How low can the energy of RaF go?

97 nonrelativistic electrons move in the continuum among 2 fixed point nuclei: one of charge 88 and one of charge 9. All Coulomb terms are included. E is the infimum of the ground-state energy, in hartrees, over all positions of the nuclei at which balls around them don't overlap, of radius 1.4 bohr for Ra and 1 bohr for F. Bound it by hand.

Final and intermediate bounds are rounded outwards (lower ones down, upper ones up) unless marked ≈, with the constant K rounded down. Gaps come from the printed bounds.

1. The united atom. Drop every repulsion, and give a nucleus of charge Z the share Z/97 of the kinetic energy. The Hamiltonian becomes an average of bare atoms of charge 97, whose shells fill as 2, 8, 18, 32, 37:
E ≥ −(9409/2)·(2 + 8/4 + 18/9 + 32/16 + 37/25) ≥ −44600.

2. The nearest nucleus. The potential is linear in each nuclear charge, so at worst each is 0 or 88. By Baxter's inequality the whole potential energy is at least −Σ 177/dᵢ, where dᵢ is electron i's distance from the nearest nucleus. The kinetic energy at density ρ is at least K∫ρ^(5/3) (Lieb–Thirring), with K = 2.23 (Frank, Hundertmark, Jex and Nam), and Kρ^(5/3) − Wρ ≥ −cW₊^(5/2) with c = 0.4(0.6/K)^(3/2). Here c ≤ 0.0559. For W = 177/d − 177/0.15, ∫W₊^(5/2) ≤ 2·(5π²/4)·177^(5/2)·√0.15 ≤ 3984000, so
E ≥ −0.0559·3984000 − 97·177/0.15 ≥ −337170.

3. Neutral balls. By Lieb and Oxford, Σ 1/rᵢⱼ averages at least the Hartree energy D less 1.68∫ρ^(4/3). Since 1.68ρ^(4/3) ≤ 0.06ρ^(5/3) + 0.84²ρ/0.06, that costs 0.84²·97/0.06 ≤ 1141 and leaves K = 2.17, with c ≤ 0.0582. Replace D by its tangent at a set of spherical clouds, each of which screens one nucleus to W = Z(1 − r/R)²/r within a radius R that fits in its ball. By Newton's theorem the clouds' mutual energy cancels the nuclear repulsion. Each cloud's own energy is 2Z²/(3R), and ∫W^(5/2) = (2048π/693)Z^(5/2)√R.
Ra, with R = 0.41: 2·88²/(3·0.41) + 0.0582·(2048π/693)·88^(5/2)·√0.41 ≤ 37730
F, with R = 0.88: 2·9²/(3·0.88) + 0.0582·(2048π/693)·9^(5/2)·√0.88 ≤ 184.6
So E ≥ −37730 − 184.6 − 1141 ≥ −39060.

4. Separate atoms as the trial state. For this bound, take the fillings 1s² 2p⁶ 2s² 3d¹⁰ 3s² 3p⁶ 4f¹⁴ 4s² 4p⁶ 4d¹⁰ 5g¹⁸ 5s² 5p⁶ 5d² and 1s² 2p⁶ 2s¹, which needn't be the atom's own. Average over determinants and drop exchange. By Newton's theorem each pair repels by at most ⟨1/r⟩ of its later member, so each subshell sees a point charge Z* and can be hydrogenic. Within a nodeless one there is a further factor 1 − C(4n, 2n)/16ⁿ, at most 5/8 for 1s, 0.73 for 2p, 0.78 for 3d, 0.81 for 4f and 0.83 for 5g. Some combination of hydrogenic 3d, 4d and 5d is orthogonal to the 3d and 4d already chosen, and serves as 5d with energy at most −Z*²/50; likewise for 2s, 3s, 3p, 4s, 4p, 4d, 5s and 5p.
Ra 1s²: Z* = 88 − 5/16 = 87.6875, energy −2·87.6875²/2 ≤ −7689
Ra 2p⁶: Z* = 88 − 2 − 2.5·0.73 = 84.175, energy −6·84.175²/8 ≤ −5314
Ra 2s²: Z* = 88 − 8 − 0.5 = 79.5, energy −2·79.5²/8 ≤ −1580
Ra 3d¹⁰: Z* = 88 − 10 − 4.5·0.78 = 74.49, energy −10·74.49²/18 ≤ −3082
Ra 3s²: Z* = 88 − 20 − 0.5 = 67.5, energy −2·67.5²/18 ≤ −506
Ra 3p⁶: Z* = 88 − 22 − 2.5 = 63.5, energy −6·63.5²/18 ≤ −1344
Ra 4f¹⁴: Z* = 88 − 28 − 6.5·0.81 = 54.735, energy −14·54.735²/32 ≤ −1310
Ra 4s²: Z* = 88 − 42 − 0.5 = 45.5, energy −2·45.5²/32 ≤ −129
Ra 4p⁶: Z* = 88 − 44 − 2.5 = 41.5, energy −6·41.5²/32 ≤ −322
Ra 4d¹⁰: Z* = 88 − 50 − 4.5 = 33.5, energy −10·33.5²/32 ≤ −350
Ra 5g¹⁸: Z* = 88 − 60 − 8.5·0.83 = 20.945, energy −18·20.945²/50 ≤ −157
Ra 5s²: Z* = 88 − 78 − 0.5 = 9.5, energy −2·9.5²/50 ≤ −3.6
Ra 5p⁶: Z* = 88 − 80 − 2.5 = 5.5, energy −6·5.5²/50 ≤ −3.6
Ra 5d²: Z* = 88 − 86 − 0.5 = 1.5, energy −2·1.5²/50 = −0.09
F 1s²: Z* = 9 − 5/16 = 8.6875, energy −2·8.6875²/2 ≤ −75.47
F 2p⁶: Z* = 9 − 2 − 2.5·0.73 = 5.175, energy −6·5.175²/8 ≤ −20.08
F 2s¹: Z* = 9 − 8 = 1, energy −1²/8 ≤ −0.12
Adding the atoms, E ≤ −21790.29 − 95.67 ≤ −21880.

Result: −39060 ≤ E ≤ −21880. Relative to the trial state's total binding, 21880, the gaps are 104% (united atom), 1441% (Baxter and Lieb–Thirring) and 78.5% (neutral balls). Step 1 isn't extensive: for 5 copies of RaF the united atom gives −(235225/2)·(2 + 8/4 + 18/9 + 32/16 + 50/25 + 72/36 + 98/49 + 128/64 + 77/81) ≈ −1994000, below step 2's −1685850.